Density-matrix bounds for disulfur difluoride (FSSF) as it twists about S1–S2, (6e, 6o)

The model geometry is C2, with these bond lengths in Å: S1–F1, S2–F2 1.65; S1–S2 1.92. Angle: F1–S1–S2 108°. Dihedral: F1–S1–S2–F2 −89°. From there the two halves turn rigidly about S1–S2, until the dihedral F1–S1–S2–F2 is θ = 0°, 30°, 60°, 90°, 120°, 150° and 180°. At each point H is the Coulomb Hamiltonian of 6 electrons in the 6 natural orbitals of a ¹A CASSCF/cc-pVDZ solution, with 22 inner orbitals (11 a, 11 b) kept full. This finite model is defined by its integrals in double precision, and its lower bounds say nothing about the continuum.

Orbitals at 90° (C2 labels; main atomic weights):
1 (a): σ(S1–S2); S 3p 92%
2 (a): σ(S–F); F 2p 72%, S 3p 26%
3 (b): σ(S–F); F 2p 71%, S 3p 26%
4 (b): σ*(S–F); S 3p 54%, F 2p 22%, non-valence 11%
5 (a): σ*(S–F); S 3p 54%, F 2p 22%, non-valence 15%
6 (b): σ*(S1–S2); S 3p 71%, S 3s 9%, non-valence 17%

E(θ) is H's lowest singlet eigenvalue, in millihartree (mEh) from −993.865 hartree. The correlation energy will mean its depth below the restricted Hartree–Fock solution of H that is reached from Φ, the closed-shell determinant of these orbitals with most weight in that state. How do the lower bounds hold up along this path, and do MP2 or coupled cluster fall below them?

Energy bounds are rounded outwards (lower ones down, upper ones up), and MP2, CCSD and CCSD(T) energies towards E. The bounds' gaps, and the percentages that follow, come from the printed numbers.

⟨H⟩ is linear in the one- and two-electron density matrices (the moments), so its minimum under conditions that every state obeys is a lower bound, here certified in interval arithmetic. The minimizing moments are called the optimum. With annihilators a, occupations n = a†a and their total N, ⟨B†B⟩ ≥ 0 for any linear combination B of monomials aa (D), a†a† (Q) or a†a (G). For aaa (T1) or a†aa (T2), the three-electron terms cancel in ⟨B†B + BB†⟩ ≥ 0. The moments are spin-invariant, and obey the sum rules ⟨X(N − 6)⟩ = ⟨XS_z⟩ = 0 for X = 1 or a†a.

Full CI gives the trial state Ψ (¹A), which is numerically exact, so the gaps below are the lower bounds' own slack.
θ | natural occupations | weight of Φ | correlation energy | E ≤
0° | 1.98 1.96 1.96 0.05 0.04 0.01 | 0.95 | 72.5 | −7.494
30° | 1.98 1.96 1.96 0.04 0.04 0.01 | 0.95 | 70.1 | −30.213
60° | 1.98 1.97 1.97 0.04 0.04 0.01 | 0.96 | 67.8 | −57.620
90° | 1.98 1.97 1.97 0.04 0.03 0.01 | 0.96 | 66.9 | −67.008
120° | 1.98 1.97 1.97 0.04 0.03 0.01 | 0.96 | 67.6 | −54.920
150° | 1.98 1.96 1.96 0.04 0.03 0.01 | 0.95 | 70.1 | −24.755
180° | 1.98 1.96 1.96 0.05 0.03 0.02 | 0.95 | 73.2 | −0.070

Lower bounds, with each gap as a share of the correlation energy:
θ | DQ | DQG | DQG+T1 | DQG+T1+T2
0° | −72.8 (90%) | −9.73 (3.1%) | −7.866 (0.51%) | −7.517 (0.032%)
30° | −88.8 (84%) | −31.653 (2.1%) | −30.448 (0.34%) | −30.227 (0.020%)
60° | −110.7 (78%) | −58.598 (1.4%) | −57.775 (0.23%) | −57.629 (0.013%)
90° | −117.3 (75%) | −67.828 (1.2%) | −67.133 (0.19%) | −67.012 (0.0060%)
120° | −104.6 (73%) | −55.806 (1.3%) | −55.050 (0.19%) | −54.924 (0.0059%)
150° | −77.1 (75%) | −26.075 (1.9%) | −24.948 (0.28%) | −24.764 (0.013%)
180° | −58.7 (80%) | −2.35 (3.1%) | −0.421 (0.48%) | −0.089 (0.026%)
mean seconds | 0.03 | 0.05 | 0.09 | 0.5

Next is the DQG optimum, uncertified. An eigenvalue is the least value of a condition's mean square over B with coefficients of norm 1 (– if above −10⁻⁵).
θ | DQG gap | largest difference from Ψ's occupations | T1 eigenvalue | T2 eigenvalue | gap closed by T1
0° | 2.236 | 0.0022 | −0.0030 | −0.0046 | 83%
30° | 1.440 | 0.0016 | −0.0024 | −0.0037 | 84%
60° | 0.978 | 0.0011 | −0.0017 | −0.0027 | 84%
90° | 0.820 | 0.0008 | −0.0014 | −0.0021 | 85%
120° | 0.886 | 0.0008 | −0.0014 | −0.0024 | 85%
150° | 1.320 | 0.0013 | −0.0020 | −0.0035 | 85%
180° | 2.28 | 0.0022 | −0.0026 | −0.0044 | 85%

At 90°, Ψ has the leading weights |222000⟩ 0.958, |211110⟩ 0.016, |022002⟩ 0.0046 (digits are occupations of that point's natural orbitals, in order). The DQG optimum violates T2, for example on orbitals 1 [σ(S1–S2)], 2 [σ(S–F)], 4 [σ*(S–F)] and 6 [σ*(S1–S2)]. Take B₁ = a†₂↓a₄↓a₁↑ and B₂ = a†₁↓a₆↓a₁↑ (braces are anticommutators).
rounded mean of | Ψ | DQG
{B₁†, B₁} = n₁↑(1−n₂↓)n₄↓ + (1−n₁↑)n₂↓(1−n₄↓) = n₂↓ − n₁↑n₂↓ + n₁↑n₄↓ − n₂↓n₄↓ | 0.0140 | 0.0130
{B₂†, B₂} = n₁↑(1−n₁↓)n₆↓ + (1−n₁↑)n₁↓(1−n₆↓) | 0.0005 | 0.0002
{B₁†, B₂} = −[n₁↑ + (1−n₁↑)]a†₁↓a†₄↓a₆↓a₂↓ = −a†₁↓a†₄↓a₆↓a₂↓ | −0.0018 | −0.0027
In the last column the cross term's size exceeds the Cauchy–Schwarz limit √(0.0130×0.0002) = 0.0016. For B = B₁ + 4B₂, ⟨B†B + BB†⟩ = 0.0130 + 16×0.0002 − 8×0.0027 = −0.0054, against 0.0076 in Ψ. Alone, this 2×2 block gives E ≥ −67.787, closing 5.0% of the gap.

That optimum also violates T1, for example on orbitals 1 [σ(S1–S2)], 4 [σ*(S–F)] and 6 [σ*(S1–S2)]. For B = a₆↑a₄↑a₁↓, {B†, B} = n₁↓n₄↑n₆↑ + (1−n₁↓)(1−n₄↑)(1−n₆↑) = 1 − n₁↓ − n₄↑ − n₆↑ + n₁↓n₄↑ + n₁↓n₆↑ + n₄↑n₆↑ has the mean 0.0002 in Ψ, but −0.0005 in that optimum. Alone, this inequality gives E ≥ −67.813, closing 1.8% of the gap.

At 180°, where the DQG gap is largest in mEh, Ψ has the leading weights |222000⟩ 0.951, |211110⟩ 0.019, |220200⟩ 0.0078. The DQG optimum violates T2, for example on orbitals 1 [σ(S1–S2)], 3 [σ(S–F)], 4 [mixed] and 6 [σ*(S1–S2)]. Take B₁ = a†₃↓a₄↑a₁↑ and B₂ = a†₁↓a₆↑a₁↑.
rounded mean of | Ψ | DQG
{B₁†, B₁} = n₁↑(1−n₃↓)n₄↑ + (1−n₁↑)n₃↓(1−n₄↑) = n₃↓ − n₁↑n₃↓ + n₁↑n₄↑ − n₃↓n₄↑ | 0.0199 | 0.0193
{B₂†, B₂} = n₁↑(1−n₁↓)n₆↑ + (1−n₁↑)n₁↓(1−n₆↑) | 0.0002 | 0.0001
{B₁†, B₂} = −[n₁↑ + (1−n₁↑)]a†₁↓a†₄↑a₆↑a₃↓ = −a†₁↓a†₄↑a₆↑a₃↓ | 0.0016 | 0.0044
In the last column the cross term's size exceeds the Cauchy–Schwarz limit √(0.0193×0.0001) = 0.0014. For B = B₁ − 3B₂, ⟨B†B + BB†⟩ = 0.0193 + 9×0.0001 − 6×0.0044 = −0.0062, against 0.0121 in Ψ. Alone, this 2×2 block gives E ≥ −2.19, closing 7.0% of the gap.

That optimum also violates T1, for example on orbitals 1 [σ(S1–S2)], 4 [mixed] and 6 [σ*(S1–S2)]. For B = a₆↑a₄↑a₁↑, {B†, B} = n₁↑n₄↑n₆↑ + (1−n₁↑)(1−n₄↑)(1−n₆↑) = 1 − n₁↑ − n₄↑ − n₆↑ + n₁↑n₄↑ + n₁↑n₆↑ + n₄↑n₆↑ has the rounded mean 0.0000 in Ψ, but −0.0009 in that optimum. Alone, this inequality gives E ≥ −2.29, closing 2.6% of the gap.

MP2, CCSD (iterated from the CISD amplitudes) and CCSD(T) are floating-point values for the same H, on the restricted Hartree–Fock solution that Φ relaxes to.
θ | HOMO–LUMO gap (hartree) | MP2 | CCSD | CCSD(T)
0° | 1.00 | 17.2 | −7.374 | −7.468
30° | 1.02 | −6.5 | −30.135 | −30.199
60° | 1.01 | −34.9 | −57.565 | −57.611
90° | 1.00 | −44.6 | −66.959 | −67.000
120° | 0.99 | −32.2 | −54.868 | −54.911
150° | 0.95 | −0.9 | −24.681 | −24.740
180° | 0.92 | 25.1 | 0.061 | −0.039
All the values shown lie above the upper bounds, and so above E.

One point's lower bound and another's upper bound enclose E(180°) − E(90°), which the trial energies put at 66.938.
conditions | at least | at most | width over that
DQG | −2.35 − (−67.008) = 64.658 | −0.070 − (−67.828) = 67.758 | 4.6%
DQG+T1 | −0.421 − (−67.008) = 66.587 | −0.070 − (−67.133) = 67.063 | 0.71%
DQG+T1+T2 | −0.089 − (−67.008) = 66.919 | −0.070 − (−67.012) = 66.942 | 0.034%
DQG proves that 90° is the lowest of these points in this orbital space, whereas DQ cannot rule out 0°, 30°, 60°, 120° or 150°.